Entropy of multiple bonds with restricted valence on the square lattice

Each edge of the infinite square lattice has a bond order from 0 to 3, and the four orders at a vertex must sum to 1, 2, 3 or 4. All such assignments have weight 1. Bound κ = lim Z^(1/N), where Z sums these weights on a rectangle of N vertices, with the outgoing edges free. The entropy per vertex is ln κ.

Bounds are rounded outwards (lower ones down, upper ones up), and the gaps between them come from the printed numbers.

Let λₙ and μₙ be the growth factors of Z per row on an open strip and on a cylinder, with rows of n vertices. Building Z column by column instead uses a matrix S that is symmetric, because the weights are mirror symmetric. Rayleigh's principle for S, with half of a strip as trial vector, gives κ^(n−m) ≥ λₙ/λₘ for even m < n, and tr Sⁿ gives κⁿ ≤ μₙ for even n (Calkin–Wilf).

Each growth factor is the top eigenvalue of a transfer matrix T, in which a row stands for the n edges that lead to the next. Rows equivalent under spatial symmetry form one class. Entry (i, j) sums the weights of all rows of class j that can follow one of class i. Rows that are forbidden, or that nothing can follow, are left out.

With no vertices a row is one free edge, so λ₀ = 4.
Strip of 1, on 0, 1, 2, 3: T = [12 10 6 3; 10 6 3 1; 6 3 1 0; 3 1 0 0] has the characteristic factor x⁴ − 19x³ − 65x² + 8x + 3, so λ₁ ≈ 21.945.
Strip of 2, on 00, 01, 02, 03, 11, 12, 13, 22, 23, 33: T = [38 64 40 20 30 40 22 14 16 5; 32 50 30 14 20 25 12 8 8 2; 20 30 17 8 11 12 5 3 2 0; 10 14 8 5 4 3 2 0 0 0; 30 40 22 8 14 16 6 5 4 1; 20 25 12 3 8 8 2 2 1 0; 11 12 5 2 3 2 1 0 0 0; 14 16 6 0 5 4 0 1 0 0; 8 8 2 0 2 1 0 0 0 0; 5 4 0 0 1 0 0 0 0 0] maps (35, 26, 15, 7, 21, 13, 6, 8, 4, 2) to (5202, 3885, 2240, 1004, 3072, 1855, 881, 1161, 573, 300), so 1855/13 ≤ λ₂ ≤ 300/2. Numerically, λ₂ ≈ 148.00.
Cylinder of 2, joined both ways round, on 00, 01, 02, 03, 11, 12, 13, 22, 23, 33: T = [12 18 10 4 10 12 6 6 6 3; 9 15 8 3 6 9 4 3 4 1; 5 8 6 3 3 4 3 1 1 0; 2 3 3 3 1 1 1 0 0 0; 10 12 6 2 6 6 2 3 2 1; 6 9 4 1 3 4 1 1 1 0; 3 4 3 1 1 1 1 0 0 0; 6 6 2 0 3 2 0 1 0 0; 3 4 1 0 1 1 0 0 0 0; 3 2 0 0 1 0 0 0 0 0] maps (44, 33, 18, 7, 29, 18, 8, 14, 7, 5) to (2025, 1499, 817, 317, 1317, 828, 380, 635, 329, 227), so 317/7 ≤ μ₂ ≤ 380/8. Numerically, μ₂ ≈ 45.707.

Each eigenvalue lies between a Rayleigh quotient and the largest ratio (Tv)ᵢ/vᵢ of a positive vector (Collatz–Wielandt), and what follows uses those enclosures unrounded, or the exact values. The table takes the best m, and gives the least gap so far in ln κ over the entropy, Δ ≈ 1.89 per vertex. The time at n = 5 includes finding μ₅.
n | m | κ ≥ | κ ≤ | gap/Δ | time
1 | 0 | 5.4862 | – | – | <0.01 s
2 | 0 | 6.0827 | 6.7607 | 5.6% | <0.01 s
3 | 2 | 6.5701 | – | 1.5% | <0.01 s
4 | 2 | 6.5831 | 6.5982 | 0.12% | <0.01 s
5 | 4 | 6.5926 | – | 0.045% | 0.03 s
6 | 4 | 6.59287 | 6.59334 | 0.0038% | 0.1 s
7 | 6 | 6.59306 | – | 0.0022% | 0.1 s
8 | 6 | 6.593067 | 6.593089 | 0.00018% | 2 s
9 | 8 | 6.593071 | – | 0.00014% | 2 s

Parity matters here: λ₂/λ₁ = 6.744 exceeds κ and μ₃^(1/3) = 6.567 is below κ. The trial vector may also weight the states 0, 1, 2, 3 along each side of the strip: (4, 3, 2, 1) lifts √(λ₂/λ₀) from 6.0827 to 6.5789, and (3, 3, 1, 1) lifts √(λ₄/λ₂) from 6.58317 to 6.59294.

Altogether 6.593071 ≤ κ ≤ 6.593089, so 1.8860192 ≤ ln κ ≤ 1.8860220. With activities exp(∓0.005/2) for state 3, μ₈ gives κ ≤ 6.591984 and κ ≤ 6.594196. By convexity, with κ ≥ 6.593071, its share ρ of the edges obeys 0.0329 ≤ ρ ≤ 0.0342.